Heat-bath dynamics of the paths of a 4-state Markov chain

A doubly infinite sequence of the letters a, b, c, d is a stationary Markov chain, whose transition matrix is [[2,1,0,0], [2,0,0,1], [2,1,0,0], [1,1,1,0]]/3. At rate 1 each site is redrawn given all the others. Bound the generator's gap Δ in equilibrium.

All bounds are rounded outwards (lower ones down, upper ones up). The percentage width comes from the printed bounds, as does the percentage after “at least”, which is rounded down.

Minus the generator is H = Σhᵢ, with projectors hᵢ = 1 − (conditional average over site i). In each context, with a dot for that site, the odds of a:b:c:d are
2:1:0:0 in a·a c·a
4:0:0:1 in b·a
2:0:0:1 in b·b
1:1:1:0 in d·a
1:0:1:0 in d·b
Elsewhere its value is forced.
The moves connect all fillings of 4 or more sites, so only constants are invariant.

H² is H plus anticommutators, and only nearby ones can be negative. They obey {hᵢ,hⱼ} ≥ −c(hᵢ + hⱼ), with c the largest canonical correlation below 1 between the two sites, given the rest. The leading cases, one for each nonzero value:
context | joint weights | c²
a··a | [[8,4,0,0], [4,0,0,1], [0,0,0,0], [0,0,0,0]] | 11/45
a··b | [[4,0,0,0], [2,0,0,1], [0,0,0,0], [0,0,0,0]] | 4²/(4·3·6·1) = 2/9
b··a | [[4,2,0,0], [0,0,0,0], [0,0,0,0], [1,1,1,0]] | 4/15
b··b | [[4,0,0,0], [0,0,0,0], [0,0,0,0], [1,0,1,0]] | 4²/(4·2·5·1) = 2/5
So c ≤ 0.633: H² ≥ (1 − 2c)H has coefficient −0.266 and fails.

The transfer matrix on a, b, c, d is [[2,1,0,0], [2,0,0,1], [2,1,0,0], [1,1,1,0]]/3. From (3x + 1)x²(x − 1) = 0 its top eigenvalue is 1, with left vector (23, 9, 1, 3) and right (1, 1, 1, 1). So P(aa) = 23/54, P(ab) = 23/108, P(ba) = 1/6, P(bd) = 1/12, P(ca) = 1/54, P(cb) = 1/108, P(da) = 1/36, P(db) = 1/36, P(dc) = 1/36.

Upper bounds. A test function Σₓe^(ikx)uₓ gives Δ ≤ f/S, its Dirichlet form over its variance, per site. Below, [w] is 1 where the string w occurs and 0 elsewhere. For u = [b] − [d] at k = π, f sums probability × rate × |change|² over one direction of each move that contributes: (c→b)a 1/54 × 1/3 × 1; (d→a)a 1/36 × 4/5 × 1; (d→a)b 1/36 × 2/3 × 1; a(b→a)a 23/162 × 2/3 × 1; c(b→a)a 1/162 × 2/3 × 1; d(b→a)a 1/54 × 1/3 × 1. S is the Fourier sum of the covariances at all distances, and both come from unrounded values. The best few distinct bounds from each length of string, with k the best multiple of π/2 or π/3 for each u:
u | mean | covariance at distance 0, 1, … | k | S | f | Δ ≤
[b] | 1/4 | 3/16, −1/16, 1/48 | π | 3/8 | 1/9 | 8/27
[a] − [b] | 7/18 | 239/324, −17/162, 25/324 | π | 191/162 | 1547/3240 | 0.405
[b] − [d] | 1/6 | 11/36, −5/36, 5/108 | π | 13/18 | 41/270 | 41/195
[c] − [d] | −1/18 | 35/324, −5/162, 1/324 | π | 29/162 | 187/3240 | 187/580
[ab] | 23/108 | 0.168, −529/11664, 23/11664 | π | 1633/5832 | 229/1944 | 0.421
[bd] | 1/12 | 11/144, −1/144, 1/432 | π | 7/72 | 11/270 | 44/105
Optimizing u on 2, 3, 4, 5 sites (5, 10, 22, 47 parameters, 0.03 s) gives Δ ≤ 0.1777, 0.17482, 0.17426, 0.174180 at k = π.

Lower bounds. Let εₘ be the least nonzero level of m consecutive terms with the worst fixed boundary. Terms more than 1 apart commute, so their products are ≥ 0, and ‖h‖ ≤ 1. Squaring the block and adding its translates, as Knabe did, then gives Δ ≥ (mεₘ − 1)/(m − 1). Gosset and Mozgunov's weights j(m + 1 − j) on the terms give (ε₇ − 1/12) at m = 7. A semidefinite program also finds a γ for which H² − γH splits into positive m-term pieces and positive distant products, so Δ ≥ γ.
m | largest matrix | εₘ ≥ | that boundary | Knabe | Gosset–Mozgunov | unknowns in the program | γ | seconds
2 | 6 | 0.3675 | b…b | none | none | 8 | 0.0680 | 0.03
3 | 13 | 0.2313 | a…b | none | none | 54 | 0.158 | 0.06
4 | 28 | 0.2043 | a…b | none | 0.00511 | 299 | 0.1714 | 0.1
5 | 60 | 0.1978 | a…b | none | 0.0600 | 1485 | 0.17398 | 2
6 | 129 | 0.1913 | a…b | 0.0295 | 0.0872 | 7082 | 0.174148 | 65
7 | 277 | 0.1878 | a…b | 0.0524 | 0.104 | – | not run | 0.1

So 0.174148 ≤ Δ ≤ 0.174180, a width of 0.018% of the upper bound. The level ε₇ exceeds Δ by at least 7.8%.